A particle in a wavy disc with the harmonics 3 and 6

A hard wall follows (0.6ρ cos t, ρ sin t), with ρ = 1 + 0.1 cos 3t − 0.05 cos 6t. Bound the lowest eigenvalue λ of the continuum −∇² inside.

Bounds, including those on the sums u and v, are rounded outwards (lower ones down, upper ones up). Percentages come from the printed bounds.

The area is 0.60375π, so Faber–Krahn gives λ ≥ 9.578. In polar coordinates, these two sums solve −∇²ψ = k²ψ exactly, for k = 3.27 and 3.43:

u = J₀(3.27r) + 0.14 J₁(3.27r) cos θ − 0.76 J₂(3.27r) cos 2θ + 0.46 J₃(3.27r) cos 3θ − 0.93 J₄(3.27r) cos 4θ − 0.12 J₅(3.27r) cos 5θ − 11 J₆(3.27r) cos 6θ
v = J₀(3.43r) + 0.19 J₁(3.43r) cos θ − 0.68 J₂(3.43r) cos 2θ + 0.5 J₃(3.43r) cos 3θ − 0.86 J₄(3.43r) cos 4θ − 0.43 J₅(3.43r) cos 5θ − 7.9 J₆(3.43r) cos 6θ

Along the part of the wall that symmetry doesn't repeat, with each term rounded to three decimals and left out if that gives zero:

t | r, θ | u on the wall | v on the wall
0° | 0.630, 0.0° | 0.189 + 0.080 − 0.278 + 0.064 − 0.035 − 0.001 − 0.016 = 0.003 | 0.132 + 0.107 − 0.263 + 0.078 − 0.038 − 0.004 − 0.015 = −0.003
15° | 0.680, 24.1° | 0.098 + 0.071 − 0.203 + 0.023 + 0.005 + 0.001 + 0.020 = 0.015 | 0.039 + 0.093 − 0.190 + 0.028 + 0.005 + 0.003 + 0.018 = −0.004
30° | 0.757, 43.9° | −0.036 + 0.051 − 0.013 − 0.065 + 0.066 + 0.002 + 0.005 = 0.010 | −0.095 + 0.065 − 0.012 − 0.078 + 0.072 + 0.008 + 0.005 = −0.035
45° | 0.766, 59.0° | −0.051 + 0.036 + 0.160 − 0.100 + 0.039 − 0.001 − 0.047 = 0.036 | −0.110 + 0.045 + 0.148 − 0.120 + 0.042 − 0.004 − 0.044 = −0.043
60° | 0.779, 70.9° | −0.072 + 0.022 + 0.270 − 0.087 − 0.017 − 0.003 − 0.021 = 0.092 | −0.130 + 0.028 + 0.249 − 0.105 − 0.019 − 0.011 − 0.020 = −0.008
75° | 0.909, 80.9° | −0.251 + 0.008 + 0.350 − 0.064 − 0.096 − 0.004 + 0.069 = 0.012 | −0.298 + 0.009 + 0.314 − 0.076 − 0.102 − 0.016 + 0.064 = −0.105
90° | 1.050, 90.0° | −0.370 + 0.354 − 0.181 + 0.254 = 0.057 | −0.392 + 0.302 − 0.189 + 0.232 = −0.047
105° | 1.048, 99.1° | −0.369 − 0.004 + 0.337 + 0.080 − 0.144 + 0.006 + 0.144 = 0.050 | −0.391 − 0.003 + 0.288 + 0.092 − 0.151 + 0.027 + 0.132 = −0.006
120° | 0.962, 109.1° | −0.306 − 0.013 + 0.290 + 0.129 − 0.033 + 0.006 − 0.067 = 0.006 | −0.344 − 0.014 + 0.255 + 0.151 − 0.035 + 0.027 − 0.062 = −0.022
135° | 0.883, 121.0° | −0.219 − 0.027 + 0.173 + 0.133 + 0.061 + 0.002 − 0.102 = 0.021 | −0.270 − 0.032 + 0.156 + 0.157 + 0.065 + 0.008 − 0.094 = −0.010
150° | 0.757, 136.1° | −0.036 − 0.051 − 0.013 + 0.065 + 0.066 − 0.002 + 0.005 = 0.034 | −0.095 − 0.065 − 0.012 + 0.078 + 0.072 − 0.008 + 0.005 = −0.025
165° | 0.590, 155.9° | 0.265 − 0.074 − 0.171 − 0.017 + 0.003 + 0.009 = 0.015 | 0.211 − 0.100 − 0.162 − 0.020 + 0.003 − 0.002 + 0.008 = −0.062
180° | 0.510, 180.0° | 0.417 − 0.081 − 0.208 − 0.037 − 0.016 − 0.005 = 0.070 | 0.369 − 0.110 − 0.200 − 0.046 − 0.018 + 0.002 − 0.004 = −0.007

A fine grid with a bound on the second derivative proves u ≥ 0.0026 and v ≤ −0.0018 on the whole wall. As v(0) = 1, a nodal domain of v lies inside, so λ ≤ 3.43² = 11.7649. If u were negative somewhere inside, that nodal domain would have the level 3.27², and so by Faber–Krahn an area of at least 0.5408π. For r ≤ 0.3, |Jₘ(x)| ≤ (x/2)ᵐ/m! gives u ≥ J₀(0.981) − 0.172 > 0. The remaining area 0.51375π is too small. So u is positive, and by Barta λ ≥ 3.27² = 10.6929. Linear programs for the coefficients, which must leave a margin for the gaps in the grid, give:

highest order | lower | upper | gap/upper | time
0 | 5.07 | none found | – | 0.2 s
1 | 5.2 | 17.7 | 71% | 0.4 s
2 | 9.4 | 13.6 | 31% | 0.3 s
4 | 9.9 | 12.4 | 20% | 0.5 s
7 | 10.78 | 11.68 | 7.7% | 0.8 s
11 | 10.94 | 11.52 | 5.0% | 1.0 s
17 | 11.09 | 11.37 | 2.5% | 1.8 s

The best lower bound, 11.09, beats Faber–Krahn by 16%.